Lower bounds from spin-reflection positivity for a C₁₂H₁₂ non-Kekulé diradical with one hexagon in the Pariser–Parr–Pople model

The molecule is C₁₂H₁₂, with the SMILES [CH2]C(=C)C=C1C=CC(=C)C([CH2])=C1. Its 12 carbons, numbered in that order, have one π orbital each, and the 12 bonds are 1–2–3, 4–5–6–7–8–9, 10–11, 2–4, 5–12, 8–10 and 10–12. The Hamiltonian is H = −t Σ hᵢⱼ + U Σ nᵢ↑nᵢ↓ + Σ Vᵢⱼ(nᵢ − 1)(nⱼ − 1), where hᵢⱼ = Σσ (c†ᵢσ cⱼσ + h.c.) hops along a bond. Here t = 2.4 eV and U = 11.26 eV. The geometry is idealized as flat, with bonds of 1.4 Å, regular rings, radial bonds from the rings and 120° angles in the chains; 1–2–4–5 and 2–4–5–12 are trans. The last sum has each pair of atoms once. At r Å apart, Vᵢⱼ is Ohno's form U/√(1 + (Ur/14.4)²) rounded to 0.01 eV, which at the shortest distances gives 7.59 eV at 1.40 Å, 5.25 eV at 2.425 Å and 4.68 eV at 2.80 Å.

E(M) is the lowest energy of this finite lattice model with 12 π electrons and Sᶻ = M, that is, with total spin at least M. We certify these energies and the spin gap.

Bounds are rounded outwards (lower ones down, upper ones up), unless marked ≈. Differences and percentages come from the printed numbers, and errors marked < are rounded up.

Atoms 1, 3, 4, 6, 8, 11 and 12 form one sublattice, against five in the other, and we start from half the difference, M = 1. Exchange particles and holes for the down spins, with a sign on one sublattice. A state becomes a 792×792 matrix W, indexed by the occupations a of seven up electrons and b of seven down holes. H acts as L(W) = TW + WT + D∘W, where T is the spinless hopping, ∘ multiplies entries, and D(a, b) = ½Σᵢⱼ Vᵢⱼ(aᵢ − bᵢ)(aⱼ − bⱼ) with Vᵢᵢ = 11.26 eV. Moving one electron from atom 1 to 2 costs D = 11.26 − 7.59 = 3.67 eV. The matrix V has no eigenvalue below 1.68 eV, so the cross term −a·Vb is minus a Gram matrix.

Replacing a Hermitian W by |W| can't raise that term and changes no other, so some lowest state has W₀ ⪰ 0 (Lieb). If W ≻ 0 and L(W) ⪰ eW, then E(1) tr(W₀W) = tr(W₀L(W)) ≥ e tr(W₀W). This matrix form of Barta's bound needs only 792×792 factorizations for 627,264 amplitudes. The Hückel levels are ±5.470, ±4.441, ±3.208, ±2.883, ±0.938 and 0 (twice) eV. W = 1 has L(W) = 2T, so the lowest seven give e ≈ 2×(−16.940) = −33.880 eV. The best determinant found gives −22.90603 eV and a converged Lanczos vector −24.17592 eV. Errors below are measured from the latter, as shares of the correlation energy between the two, 1.26989 eV.

The matrix exp(−βT) is a projected spin-density-wave state, and multiplying its entries by exp(−gD), a Jastrow factor, keeps it positive (β and g are in 1/eV). With tr W² = 1 and δ = 10⁻⁷ added to the diagonal, the largest e and the Rayleigh quotient bracket E(1) (a dash is below −100):

β | g = 0 | g = 0.02 | g = 0.05 | g = 0.07 | g = 0.1
0.3 | [−36, −21.7] | [−26.9, −21.5] | [−26.2, −20.9] | [−26.4, −20.3] | [−27.0, −19.4]
0.5 | [–, −22.8] | [−73, −23.1] | [−28.0, −23.21] | [−25.3, −23.0] | [−25.8, −22.6]
0.7 | [–, −22.7] | [–, −23.21] | [−40, −23.62] | [−27.3, −23.69] | [−26.0, −23.53]
1.5 | [–, −22.1] | [–, −22.8] | [−70, −23.53] | [−51, −23.80] | [−41, −23.91]
3 | [–, −21.7] | [–, −22.5] | [–, −23.35] | [–, −23.67] | [–, −23.85]
10 | [–, −21.6] | [–, −22.4] | [–, −23.27] | [–, −23.60] | [–, −23.79]

The best lower bound here, at β = 0.5 and g = 0.07, errs by 89%, and the best upper bound, at β = 1.5 and g = 0.1, by 21%. The latter state's own lower bound is worse than that of W = 1. Lanczos vectors grown from W = 1 needn't be positive, so δ is tuned for their lower bounds.

steps | least eigenvalue of W | δ | E(1) ≥ | error | E(1) ≤ | error
4 | −0.03 | 0.1 | −28.92 | 374% | −19.416 | 375%
8 | −0.01 | 0.1 | −25.78 | 126% | −23.523 | 51%
12 | −0.01 | 0.3 | −27.96 | 298% | −23.969 | 16%
16 | −0.004 | 0.1 | −28.27 | 322% | −24.136 | 3.1%
24 | −4×10⁻⁴ | 0.01 | −26.93 | 217% | −24.1747 | 0.096%
32 | −8×10⁻⁵ | 0.001 | −26.14 | 155% | −24.17587 | 0.0039%
48 | −4×10⁻⁶ | 3×10⁻⁵ | −24.269 | 7.3% | −24.17592 | <0.0008%

After 121 Lanczos steps, W's eigenvalues begin 0.895, 0.257, 0.202, 0.131 and 0.123, and 10 of the 792 are below 10⁻⁷. With δ = 10⁻⁹ it proves −24.17593 ≤ E(1) ≤ −24.17592 eV, in 12 s. Other sectors go the same way.

M | size of W | free electrons | E(M) ≥ | E(M) ≤ | E(M) − E(M − 1)
0 | 924 | −33.880 | −24.1760 | −24.1759 | –
1 | 792 | −33.880 | −24.1760 | −24.1759 | [−0.0001, 0.0001]
2 | 495 | −32.004 | −23.0198 | −23.0197 | [1.1561, 1.1563]
3 | 220 | −26.238 | −18.8207 | −18.8206 | [4.1990, 4.1992]
4 | 66 | −19.822 | −13.6728 | −13.6727 | [5.1478, 5.1480]
5 | 12 | −10.940 | −7.2987 | −7.2986 | [6.3740, 6.3742]
6 | 1 | 0.000 | 0.0000 | 0.0000 | [7.2986, 7.2987]

So E(1) belongs to a triplet, no state lies more than 0.0001 eV below it, and the lowest state of higher spin is 1.1561 to 1.1563 eV above it, against 1.876 eV for free electrons.